Adding strictly correlated electrons to 5 sites of a square lattice

A finite lattice model has any number of electrons, at most two per site. The sites are A (0,0), B (1,0), C (0,1), D (1,1), E (2,1):

  A B
  C D E

The gate-screened pair energy 100(1/r − 1/√(r² + 9)) is rounded to w = 68, 41, 22, 18 at squared distances r² = 1, 2, 4, 5. A pair on one site has w = 100. For 0 ≤ x ≤ 1 the mean occupations are ρ = A 0.8, B 0.1 + x, C 1.2, D 0.5, E x. A plan is a mixture of configurations (lists of occupied sites) with these means, and V(x) is the least mean repulsion of any plan.

The pair energies are
    A   B   C   D   E
A 100  68  68  41  18
B     100  41  68  41
C         100  68  22
D             100  68
E                 100

Lower bounds. For a potential u on the sites, let c be the least of repulsion minus summed u over the 243 configurations. Averaging over a plan gives V(x) ≥ c + Σ u_i ρ_i(x), a line of slope u_B + u_E. Each u below is optimal at the stated x, and a configuration that attains c is in brackets.
1. At x = 0, u = (109, 82, 141, 109, 40) has c = 177 − 359 = −182 (ACD) and Σuρ = 319.1 + 122x, so V ≥ 137.1 + 122x.
2. At x = 1, u = (201, 223, 210, 245, 152) has c = 364 − 892 = −528 (AADD) and Σuρ = 557.6 + 375x, so V ≥ 29.6 + 375x.
3. Lines 1 and 2 cross at x ≈ 0.42, where u = (177, 177, 186, 181, 85) has c = 354 − 721 = −367 (ABCD) and Σuρ = 473 + 262x, so V ≥ 106 + 262x.
4. Lines 1 and 3 cross at x ≈ 0.22, where u = (154, 150, 159, 150, 81) has c = 258 − 544 = −286 (ABCE) and Σuρ = 404 + 231x, so V ≥ 118 + 231x.
5. Lines 2 and 3 cross at x ≈ 0.68, where u = (182, 177, 191, 196, 100) has c = 364 − 756 = −392 (AADD) and Σuρ = 490.5 + 277x, so V ≥ 98.5 + 277x.
6. Lines 1 and 4 cross at x ≈ 0.18, where u = (136, 109, 141, 109, 40) has c = 177 − 386 = −209 (ABC) and Σuρ = 343.4 + 149x, so V ≥ 134.4 + 149x.
7. Lines 3 and 4 cross at x ≈ 0.39, where u = (154, 150, 163, 154, 85) has c = 258 − 552 = −294 (ABCE) and Σuρ = 410.8 + 235x, so V ≥ 116.8 + 235x.
8. Lines 2 and 5 cross at x ≈ 0.70, where u = (201, 223, 210, 242, 146) has c = 364 − 886 = −522 (AADD) and Σuρ = 556.1 + 369x, so V ≥ 34.1 + 369x.

Upper bounds. At both ends, and wherever the highest line changes, a plan attains it:
x = 0: 0.5 ACD + 0.3 AC + 0.1 BCC + 0.1 CC costs 0.5·177 + 0.3·68 + 0.1·182 + 0.1·100 = 137.1.
Lines 1 and 6, x = 2.7/27 = 0.1: 0.5 ACD + 0.2 AC + 0.2 BCC + 0.1 ACE costs 0.5·177 + 0.2·68 + 0.2·182 + 0.1·108 = 149.3.
Lines 6 and 4, x = 16.4/82 = 0.2: 0.5 ACD + 0.2 ACE + 0.2 BCC + 0.1 ABC costs 0.5·177 + 0.2·108 + 0.2·182 + 0.1·177 = 164.2.
Lines 4 and 7, x = 1.2/4 = 0.3: 0.5 ACD + 0.2 ABCE + 0.2 BCC + 0.1 ACE costs 0.5·177 + 0.2·258 + 0.2·182 + 0.1·108 = 187.3.
Lines 7 and 3, x = 10.8/27 = 0.4: 0.5 ACD + 0.3 ABCE + 0.1 BCC + 0.1 BCCE costs 0.5·177 + 0.3·258 + 0.1·182 + 0.1·267 = 210.8.
Lines 3 and 5, x = 7.5/15 = 0.5: 0.4 ACD + 0.3 ABCE + 0.2 BCCE + 0.1 ABCD costs 0.4·177 + 0.3·258 + 0.2·267 + 0.1·354 = 237.
Lines 5 and 8, x = 64.4/92 = 0.7: 0.4 BCCE + 0.3 ABCE + 0.2 AADD + 0.1 ABCD costs 0.4·267 + 0.3·258 + 0.2·364 + 0.1·354 = 292.4.
Lines 8 and 2, x = 4.5/6 = 0.75: 0.35 BCCE + 0.3 ABCE + 0.25 AADD + 0.1 BBCCE costs 0.35·267 + 0.3·258 + 0.25·364 + 0.1·490 = 310.85.
x = 1: 0.5 ABCDE + 0.3 ABCE + 0.1 BBCCE + 0.1 BCCE costs 0.5·503 + 0.3·258 + 0.1·490 + 0.1·267 = 404.6.
Mixing neighbouring plans attains it in between, so V is exact throughout. Its greatest sag below its end-to-end chord is 33.85, and relative to that the largest gap was 84% with 2 lines, 15% with 3, 7.8% with 4, 6.0% with 5, 1.0% with 6 and 0.83% with 7.

At a kink two potentials are optimal, so their difference stops a combination of counts n from fluctuating:
x | slope | in every optimal plan
0.1 | 122 → 149 | n(AB) = 1
0.2 | 149 → 231 | 41n(BDE) + 18n(AC) = 77
0.3 | 231 → 235 | n(CDE) = 2
0.4 | 235 → 262 | 27n(BD) + 23n(AC) = 73
0.5 | 262 → 277 | 3n(DE) + n(AC) = 5
0.7 | 277 → 369 | 46n(BDE) + 19n(AC) = 130
0.75 | 369 → 375 | 2n(E) + n(D) = 2
For any bias b between 277 and 369, V(x) − bx is least at x = 0.7. Of the slope's overall rise of 253, the kinks where the total number is sharp carry 82 at x = 0.2 (three electrons) and 92 at x = 0.7 (four electrons).